Anticommutation bounds for the Kitaev model in a field on a triangular prism

With Pauli matrices X, Y, Z on 6 sites, H is the sum of
3XᵢXⱼ on i–j = 1–2, 3–6, 4–5
3YᵢYⱼ on i–j = 1–3, 2–5, 4–6
ZᵢZⱼ on i–j = 1–4, 2–3, 5–6
−2Zᵢ on every site
Bound its lowest eigenvalue E₀.

Bounds, including those on the stars' eigenvalues, are rounded outwards (lower ones down, upper ones up). Percentages come from the printed bounds.

The 15 terms alone give E₀ ≥ −6×3 − 3×1 − 6×2 = −33. If strings P anticommute in pairs, (Σ cP)² = Σ c². Split H into such groups, and add up their minima:
  3X₁X₂ + 3Y₁Y₃ − 2Z₁ ≥ −√22
  3X₃X₆ + 3Y₄Y₆ − 2Z₆ ≥ −√22
  3X₄X₅ + 3Y₂Y₅ − 2Z₅ ≥ −√22
  the 6 terms left, one by one, ≥ −9
So E₀ ≥ −3×√22 − 3×1 − 3×2 ≥ −23.072.

Halving some terms between two groups does better:
  1.5X₁X₂ + 1.5Y₁Y₃ − 2Z₁ ≥ −√8.5
  1.5X₁X₂ + 1.5Y₂Y₅ − 2Z₂ ≥ −√8.5
  1.5X₃X₆ + 1.5Y₁Y₃ − 2Z₃ ≥ −√8.5
  1.5X₃X₆ + 1.5Y₄Y₆ − 2Z₆ ≥ −√8.5
  1.5X₄X₅ + 1.5Y₂Y₅ − 2Z₅ ≥ −√8.5
  1.5X₄X₅ + 1.5Y₄Y₆ − 2Z₄ ≥ −√8.5
  Z₁Z₄ ≥ −1
  Z₂Z₃ ≥ −1
  Z₅Z₆ ≥ −1
So E₀ ≥ −6×√8.5 − 3×1 ≥ −20.493.

Or split H into stars, each with the field on a site and half of each of its bonds. Their lowest eigenvalues are at least −3.279 for {1…6}, so E₀ ≥ −19.674.

From above, take a stabilizer state with Z₄ = Z₆ = +1 and Y₁Y₃ = Y₂Y₅ = −1. The other 11 terms average 0, as each anticommutes with one of these (X₁X₂ with Y₁Y₃, X₃X₆ with Z₆, X₄X₅ with Z₄, Y₄Y₆ with Z₄, Z₁Z₄ with Y₁Y₃, Z₂Z₃ with Y₁Y₃, Z₅Z₆ with Y₂Y₅, Z₁ with Y₁Y₃, …). So E₀ ≤ −2×3 − 2×2 = −10.

Diagonalization certifies −15.78295 ≤ E₀ ≤ −15.78294. Relative to that upper bound, the groups are 30% off, the stars 25% and the stabilizer state 37%. A moment bound minimizes ⟨H⟩ requiring only ⟨O†O⟩ ≥ 0, for O in the span of 1 and:
  the 18 single Paulis (30 moments after symmetry): E₀ ≥ −21.001, 33% off
  the 15 terms, knowing only which anticommute (Lovász): E₀ ≥ −19.673, 25% off
  the terms, with their true products (46 moments): E₀ ≥ −16.527, 4.7% off
  + all strings on a site or bond (271 moments, 0.2 s): E₀ ≥ −15.892, 0.69% off
  + products of touching terms (320 moments, 0.2 s): E₀ ≥ −15.830, 0.30% off
  + products of any two terms (467 moments, 0.9 s): E₀ ≥ −15.78295, <0.001% off

Uncertified means of each type of term:
term | Lovász | last relaxation | a ground state
XX | −0.457 | −0.516 | −0.516
YY | −0.457 | −0.516 | −0.516
ZZ | −0.762 | 0.347 | 0.347
Z | 0.762 | 0.628 | 0.628